Testing a local energy checked on a grid for a hindered plane rotor

(a) A plane rotor has H = −d²/dθ² + V with V = (1/4) cos θ + (1/4) cos 3θ, on 2π-periodic functions and in units of its rotational constant. E₀ is its lowest energy. The ground state has no node, so work among states even in θ. With c = cos θ ∈ [−1, 1], V = c³ − c/2. Let C be the least value of Hξ/ξ at c = −1, 0 and 1, where ξ > 0 has −ξ′/ξ = −(c²/2) sin θ. Prove or refute the claim E₀ ≥ C.
(b) As in (a), with V = (1/4) cos θ + cos 3θ (which becomes 4c³ − 11c/4) and −ξ′/ξ = −(5c²/4) sin θ.
(c) As in (a), with V = (1/4) cos θ + 2 cos 3θ (which becomes 8c³ − 23c/4) and −ξ′/ξ = −(9c²/4) sin θ.

Bounds are rounded outwards (lower ones down, upper ones up). Gaps and percentages come from the rounded numbers as printed.

(a) The local energy is c³ − c/2 + (c − 3c³/2) − (c⁴/4 − c⁶/4) = c⁶/4 − c⁴/4 − c³/2 + c/2, with the values
  c = −1: 1/4 − 1/4 + 1/2 − 1/2 = 0
  c = 0: 0
  c = 1: 1/4 − 1/4 − 1/2 + 1/2 = 0
so C = 0. But at c = −1/2 it is 1/256 − 1/64 + 1/16 − 1/4 = −51/256, which is lower, so Barta's inequality with ξ does not give C.

Take ψ = 1 − c/4, so that ψ′ = (1/4) sin θ. Averaging over the normalized measure, ⟨cⁿ⁺²⟩/⟨cⁿ⟩ = (n + 1)/(n + 2) and odd moments vanish, so ⟨c²⟩ = 1/2 and ⟨c⁴⟩ = 3/8. Then
  norm = ⟨c²/16 − c/2 + 1⟩ = 1/32 + 1 = 33/32
  kinetic = ⟨−c²/16 + 1/16⟩ = −1/32 + 1/16 = 1/32
  potential = ⟨c⁵/16 − c⁴/2 + 31c³/32 + c²/4 − c/2⟩ = −3/16 + 1/8 = −1/16
and E₀ ≤ (1/32 − 1/16)/(33/32) = −1/33 < −0.0303. That is less than C, so the claim is false.

A valid lower bound. For real W(θ), integrating ‖ψ′ + Wψ‖² by parts gives H = A†A + U, with A = d/dθ + W and U = V + W′ − W². As A†A ≥ 0, E₀ ≥ inf U, and a number lies under U if the difference can be written with no negative term. With W = (bc² + a) sin θ, U = b²c⁶ + (2ab − b²)c⁴ + (3b + 1)c³ + (a² − 2ab)c² + (a − 2b − 1/2)c − a², and inf U is largest near a = −0.158 and b = −0.315. For W = (−c²/3 − 1/6) sin θ,
  W′ = c/2 − c³ and W² = −c⁶/9 + c²/12 + 1/36
  U = c⁶/9 − c²/12 − 1/36
  U + 1/18 = c⁶/9 − c²/12 + 1/36 = (c² − 1/2)²(c²/9 + 1/9) ≥ 0
so E₀ ≥ −1/18 > −0.0556.

So −0.0556 ≤ E₀ ≤ −0.0303, a gap of 5.4% of the zero-point energy (0.466). Numerically (uncertified) E₀ ≈ −0.03423. On the same scale the lower bound misses it by 4.6%, and the upper by 0.84%. C = 0 lies above the numerical E₀ by 7.3% of that scale.

(b) The local energy is 4c³ − 11c/4 + (5c/2 − 15c³/4) − (25c⁴/16 − 25c⁶/16) = 25c⁶/16 − 25c⁴/16 + c³/4 − c/4, with the values
  c = −1: 25/16 − 25/16 − 1/4 + 1/4 = 0
  c = 0: 0
  c = 1: 25/16 − 25/16 + 1/4 − 1/4 = 0
so C = 0. But at c = 1/2 it is 25/1024 − 25/256 + 1/32 − 1/8 = −171/1024, which is lower, so Barta's inequality with ξ does not give C.

Take ψ = 1 − c/4, so that ψ′ = (1/4) sin θ. Averaging over the normalized measure, ⟨cⁿ⁺²⟩/⟨cⁿ⟩ = (n + 1)/(n + 2) and odd moments vanish, so ⟨c²⟩ = 1/2 and ⟨c⁴⟩ = 3/8. Then
  norm = ⟨c²/16 − c/2 + 1⟩ = 1/32 + 1 = 33/32
  kinetic = ⟨−c²/16 + 1/16⟩ = −1/32 + 1/16 = 1/32
  potential = ⟨c⁵/4 − 2c⁴ + 245c³/64 + 11c²/8 − 11c/4⟩ = −3/4 + 11/16 = −1/16
and E₀ ≤ (1/32 − 1/16)/(33/32) = −1/33 < −0.030. That is less than C, so the claim is false.

A valid lower bound. With W = ac² sin θ, U = a²c⁶ − a²c⁴ + (3a + 4)c³ − (2a + 11/4)c, and inf U is largest near a = −1.15. For W = −(5c²/4) sin θ,
  W′ = 5c/2 − 15c³/4 and W² = 25c⁴/16 − 25c⁶/16
  U = 25c⁶/16 − 25c⁴/16 + c³/4 − c/4
  U + 429/1250 = (c − 4/5)²[(c + 4/5)²(25c²/16 + 7/16) + (c/4 + 41/160)] + 51c²/800 ≥ 0
so E₀ ≥ −429/1250 > −0.344.

So −0.344 ≤ E₀ ≤ −0.030, a gap of 27% of the zero-point energy (1.16). Numerically (uncertified) E₀ ≈ −0.0878. On the same scale the lower bound misses it by 22%, and the upper by 5.0%. C = 0 lies above the numerical E₀ by 7.6% of that scale.

(c) The local energy is 8c³ − 23c/4 + (9c/2 − 27c³/4) − (81c⁴/16 − 81c⁶/16) = 81c⁶/16 − 81c⁴/16 + 5c³/4 − 5c/4, with the values
  c = −1: 81/16 − 81/16 − 5/4 + 5/4 = 0
  c = 0: 0
  c = 1: 81/16 − 81/16 + 5/4 − 5/4 = 0
so C = 0. But at c = 1/2 it is 81/1024 − 81/256 + 5/32 − 5/8 = −723/1024, which is lower, so Barta's inequality with ξ does not give C.

Take ψ = 1 − c/4, so that ψ′ = (1/4) sin θ. Averaging over the normalized measure, ⟨cⁿ⁺²⟩/⟨cⁿ⟩ = (n + 1)/(n + 2) and odd moments vanish, so ⟨c²⟩ = 1/2 and ⟨c⁴⟩ = 3/8. Then
  norm = ⟨c²/16 − c/2 + 1⟩ = 1/32 + 1 = 33/32
  kinetic = ⟨−c²/16 + 1/16⟩ = −1/32 + 1/16 = 1/32
  potential = ⟨c⁵/2 − 4c⁴ + 489c³/64 + 23c²/8 − 23c/4⟩ = −3/2 + 23/16 = −1/16
and E₀ ≤ (1/32 − 1/16)/(33/32) = −1/33 < −0.030. That is less than C, so the claim is false.

A valid lower bound. With W = ac² sin θ, U = a²c⁶ − a²c⁴ + (3a + 8)c³ − (2a + 23/4)c, and inf U is largest near a = −1.85. For W = −(5c²/3) sin θ,
  W′ = 10c/3 − 5c³ and W² = 25c⁴/9 − 25c⁶/9
  U = 25c⁶/9 − 25c⁴/9 + 3c³ − 29c/12
  U + 7/6 = 25c⁶/9 − 25c⁴/9 + 3c³ − 29c/12 + 7/6 = (c − 3/5)²(c + 1)[(c + 1)[(25/9)(c − 2/5)² + 13/9] + 23/45] + (227/750 − 421c/1500) ≥ 0
so E₀ ≥ −7/6 > −1.167.

So −1.167 ≤ E₀ ≤ −0.030, a gap of 57% of the zero-point energy (2.00). Numerically (uncertified) E₀ ≈ −0.2544. On the same scale the lower bound misses it by 46%, and the upper by 11%. C = 0 lies above the numerical E₀ by 13% of that scale.